Two unequal rooms joined by two doors

The hard box 0 < x < 10, 0 < y < 6 has a thin hard wall at x = 6, open for 0 < y < 1 and 3 < y < 4. Bound the lowest levels of the continuum −∇².

Bounds, including those on the lowest level's shift, are rounded outwards (lower ones down, upper ones up). Gaps, percentages and the shift come from the printed numbers.

Without the wall, the first levels are 17π²/450 = 0.3729 and 61π²/900 = 0.6689. With the doors shut, the first is π²/18 = 0.5483114. At energy E, the mode sin qy with q = mπ/6 has κ = √(q² − E), and with unit value at the wall and zero at both ends, its slope drops there by D = κ(coth 6κ + coth 4κ).

Weinstein's method lowers the levels by relaxing ψ = 0 on the wall to the single condition ∫gψ dy = 0. Take g = 4 on (1, 1.25), 4 on (1.25, 2.75), 12 on (2.75, 3), 12 on (4, 4.25) and 3 on (4.25, 6), so that G = ∫g sin qy dy = [4 cos(q) + 8 cos(11q/4) − 12 cos(3q) + 12 cos(4q) − 9 cos(17q/4) − 3 cos(6q)]/q. At E = 0.539:

m | κ | D | G | G²/D ≤
1 | 0.51463i | −9.827 | 13.345 | −18.12
2 | 0.7467 | 1.497 | −0.380 | 0.10
3 | 1.3887 | 2.777 | 2.307 | 1.92
4 | 1.9615 | 3.923 | −3.952 | 3.99
5 | 2.513 | 5.026 | −1.058 | 0.23
6 | 3.0546 | 6.109 | 1.585 | 0.42
7 | 3.591 | 7.182 | −1.061 | 0.16
8 | 4.124 | 8.248 | −5.610 | 3.82
9 | 4.655 | 9.310 | 4.021 | 1.74
10 | 5.184 | 10.37 | 2.220 | 0.48

The later terms add at most 3.90, for a total of at most −1.36. A negative total means that the constraint removes the one level below E, so λ₁ ≥ 0.539. From above, let ψ solve −∇²ψ = Eψ in each room. Across the doors it is piecewise linear, with 0 at the ends and 1 at 0.5 and 6 at 3.5. Its transform is F = [4 sin(q/2) − 2 sin(q) − 12 sin(3q) + 24 sin(7q/2) − 12 sin(4q)]/q². At E = 0.544:

m | κ | D | F | F²D ≤
1 | 0.519465i | −21.23 | 3.010 | −192.3
2 | 0.7434 | 1.491 | −1.222 | 2.3
3 | 1.387 | 2.774 | −1.679 | 7.9
4 | 1.960 | 3.920 | 2.764 | 30.0
5 | 2.512 | 5.024 | 1.090 | 6.0
6 | 3.054 | 6.108 | −2.026 | 25.1
7 | 3.5902 | 7.1804 | 0.9441 | 6.5
8 | 4.1233 | 8.247 | 2.073 | 35.5
9 | 4.6543 | 9.309 | −1.0872 | 11.1
10 | 5.184 | 10.37 | −0.681 | 4.9

The later terms add at most 52.9, for a total of at most −10.1. This has the sign of ∫|∇ψ|² − Eψ², so λ₁ ≤ 0.544. With several functions of each kind the sums become matrices, whose negative eigenvalues count the levels. The first row below starts afresh, with a constant g on each piece of wall and a single hat function in each door, and later rows subdivide these, most finely near the wall's tips.

functions g, ψ | λ₁ | λ₂ | λ₃ | λ₄ | λ₁'s gap/shift | time
2, 2 | 0.533 to 0.544 | 0.841 to 0.876 | 1.300 to 1.352 | 1.365 to 1.370 | 169% | 0.1 s
10, 5 | 0.5409 to 0.5427 | 0.8664 to 0.8721 | 1.340 to 1.348 | 1.367 to 1.369 | 28% | 0.2 s
17, 12 | 0.54156 to 0.54200 | 0.8684 to 0.8699 | 1.342 to 1.345 | 1.368 to 1.369 | 6.7% | 0.3 s
34, 29 | 0.541756 to 0.541792 | 0.8690 to 0.8692 | 1.343 to 1.344 | 1.368 to 1.369 | 0.55% | 0.4 s

The shift of λ₁ from the shut room is 0.006519 to 0.006556, and the table divides by the first. That is 3.7% of what removing the wall would give, with 33% of it open.